Kerr modes with hopping on an infinite decorated chain of three sites per cell

The a are boson annihilation operators, with no limit on the numbers n = a†a. H is the sum of h over all shifts of the site numbers by multiples of 3. Enclose the ground-state energy per cell, e₀, for
  (a) h = 4a₁†a₁ − 4a₂†a₂ − 4a₃†a₃ + a₁†²a₁² + a₂†²a₂² + a₃†²a₃² − (4a₁ + 12a₂ + 12a₃ + a₂†a₁ + a₃†a₁ + a₅†a₂ + a₆†a₃ + h.c.)
  (b) h = 4a₁†a₁ + 2a₂†a₂ + 2a₃†a₃ + a₁†²a₁² + a₂†²a₂² + a₃†²a₃² − (6a₁ + 6a₂ + 6a₃ + 2a₂†a₁ + 2a₃†a₁ + 3a₅†a₂ + 3a₆†a₃ + h.c.)
  (c) h = 6a₁†a₁ + 6a₂†a₂ + 6a₃†a₃ + a₁†²a₁² + a₂†²a₂² + a₃†²a₃² − (2a₁ + 2a₂ + 2a₃ + 6a₂†a₁ + 6a₃†a₁ + 4a₅†a₂ + 4a₆†a₃ + h.c.)
  (d) h = 6a₂†a₂ + 2a₁†²a₁² + a₂†²a₂² + a₃†²a₃² − (6a₁ + 12a₂ + 12a₃ + 2a₂†a₁ + 6a₃†a₁ + 6a₅†a₂ + 2a₆†a₃ + h.c.)

Bounds are rounded outwards (lower ones down, upper ones up). Percentages come from the rounded numbers as printed.

(a) With |A|² = A†A, put each term that changes the n's into a square:
  (1/2)|2a₁ − a₂|² = 2a₁†a₁ + (1/2)a₂†a₂ − (a₂†a₁ + h.c.)
  (1/2)|2a₁ − a₃|² = 2a₁†a₁ + (1/2)a₃†a₃ − (a₃†a₁ + h.c.)
  |a₂ − a₅|² = a₂†a₂ + a₅†a₅ − (a₅†a₂ + h.c.)
  |a₃ − a₆|² = a₃†a₃ + a₆†a₆ − (a₆†a₃ + h.c.)
  (2/3)|−3 + 2a₁|² = 6 + (8/3)a₁†a₁ − (4a₁ + h.c.)
  (6/5)|−5 + 2a₂|² = 30 + (24/5)a₂†a₂ − (12a₂ + h.c.)
  (6/5)|−5 + 2a₃|² = 30 + (24/5)a₃†a₃ − (12a₃ + h.c.)
Since a†²a² = n(n − 1), what is left, up to shifts, is −66 and a function of each whole number n:
  n₁(n₁ − 1) − (8/3)n₁ ≥ −10/3, at n₁ = 2
  n₂(n₂ − 1) − (113/10)n₂ ≥ −189/5, at n₂ = 6
  n₃(n₃ − 1) − (113/10)n₃ ≥ −189/5, at n₃ = 6
The squares are nonnegative, so adding all this gives e₀ ≥ −2174/15 ≥ −144.9334.

For an upper bound, take coherent states with α = (1, 2.5, 2.5) in every cell, which replace each a and a† by its α. Then ⟨h⟩ = 4 − 4·6.25 − 4·6.25 + 1 + 39.0625 + 39.0625 − 8 − 24·2.5 − 24·2.5 − 2·2.5 − 2·2.5 − 2·6.25 − 2·6.25 = −129.875.

Hence −144.9334 ≤ e₀ ≤ −129.875, a gap of 12% of the trial energy's depth below the vacuum (at 0).

(b) Take
  (1/6)|4a₁ − 3a₂|² = (8/3)a₁†a₁ + (3/2)a₂†a₂ − (2a₂†a₁ + h.c.)
  (1/6)|4a₁ − 3a₃|² = (8/3)a₁†a₁ + (3/2)a₃†a₃ − (2a₃†a₁ + h.c.)
  3|a₂ − a₅|² = 3a₂†a₂ + 3a₅†a₅ − (3a₅†a₂ + h.c.)
  3|a₃ − a₆|² = 3a₃†a₃ + 3a₆†a₆ − (3a₆†a₃ + h.c.)
  (2/5)|−5 + 3a₁|² = 10 + (18/5)a₁†a₁ − (6a₁ + h.c.)
  3|−2 + a₂|² = 12 + 3a₂†a₂ − (6a₂ + h.c.)
  3|−2 + a₃|² = 12 + 3a₃†a₃ − (6a₃ + h.c.)
What is left, up to shifts, is −34 and
  n₁(n₁ − 1) − (74/15)n₁ ≥ −44/5, at n₁ = 3
  n₂(n₂ − 1) − (17/2)n₂ ≥ −45/2, at n₂ = 5
  n₃(n₃ − 1) − (17/2)n₃ ≥ −45/2, at n₃ = 5
So e₀ ≥ −439/5 = −87.8.

For an upper bound, take coherent states with α = (1.5, 2, 2) in every cell. Then ⟨h⟩ = 4·2.25 + 2·4 + 2·4 + 5.0625 + 16 + 16 − 12·1.5 − 12·2 − 12·2 − 4·3 − 4·3 − 6·4 − 6·4 = −75.9375.

Hence −87.8 ≤ e₀ ≤ −75.9375, a gap of 16% of the trial energy's depth below the vacuum (at 0).

(c) Take
  6|a₁ − a₂|² = 6a₁†a₁ + 6a₂†a₂ − (6a₂†a₁ + h.c.)
  6|a₁ − a₃|² = 6a₁†a₁ + 6a₃†a₃ − (6a₃†a₁ + h.c.)
  4|a₂ − a₅|² = 4a₂†a₂ + 4a₅†a₅ − (4a₅†a₂ + h.c.)
  4|a₃ − a₆|² = 4a₃†a₃ + 4a₆†a₆ − (4a₆†a₃ + h.c.)
  |−2 + a₁|² = 4 + a₁†a₁ − (2a₁ + h.c.)
  |−2 + a₂|² = 4 + a₂†a₂ − (2a₂ + h.c.)
  |−2 + a₃|² = 4 + a₃†a₃ − (2a₃ + h.c.)
What is left, up to shifts, is −12 and
  n₁(n₁ − 1) − 7n₁ ≥ −16, at n₁ = 4
  n₂(n₂ − 1) − 9n₂ ≥ −25, at n₂ = 5
  n₃(n₃ − 1) − 9n₃ ≥ −25, at n₃ = 5
So e₀ ≥ −78.

For an upper bound, take coherent states with α = (2, 2, 2) in every cell. Then ⟨h⟩ = 6·4 + 6·4 + 6·4 + 16 + 16 + 16 − 4·2 − 4·2 − 4·2 − 12·4 − 12·4 − 8·4 − 8·4 = −64.

Hence −78 ≤ e₀ ≤ −64, a gap of 22% of the trial energy's depth below the vacuum (at 0).

(d) Take
  (1/3)|3a₁ − 2a₂|² = 3a₁†a₁ + (4/3)a₂†a₂ − (2a₂†a₁ + h.c.)
  (1/2)|4a₁ − 3a₃|² = 8a₁†a₁ + (9/2)a₃†a₃ − (6a₃†a₁ + h.c.)
  6|a₂ − a₅|² = 6a₂†a₂ + 6a₅†a₅ − (6a₅†a₂ + h.c.)
  2|a₃ − a₆|² = 2a₃†a₃ + 2a₆†a₆ − (2a₆†a₃ + h.c.)
  3|−2 + a₁|² = 12 + 3a₁†a₁ − (6a₁ + h.c.)
  (6/5)|−5 + 2a₂|² = 30 + (24/5)a₂†a₂ − (12a₂ + h.c.)
  (6/5)|−5 + 2a₃|² = 30 + (24/5)a₃†a₃ − (12a₃ + h.c.)
What is left, up to shifts, is −72 and
  2n₁(n₁ − 1) − 14n₁ ≥ −32, at n₁ = 4
  n₂(n₂ − 1) − (182/15)n₂ ≥ −644/15, at n₂ = 7
  n₃(n₃ − 1) − (133/10)n₃ ≥ −511/10, at n₃ = 7
So e₀ ≥ −5941/30 ≥ −198.0334.

For an upper bound, take coherent states with α = (2, 2.5, 2.5) in every cell. Then ⟨h⟩ = 6·6.25 + 2·16 + 39.0625 + 39.0625 − 12·2 − 24·2.5 − 24·2.5 − 4·5 − 12·5 − 12·6.25 − 4·6.25 = −176.375.

Hence −198.0334 ≤ e₀ ≤ −176.375, a gap of 12% of the trial energy's depth below the vacuum (at 0).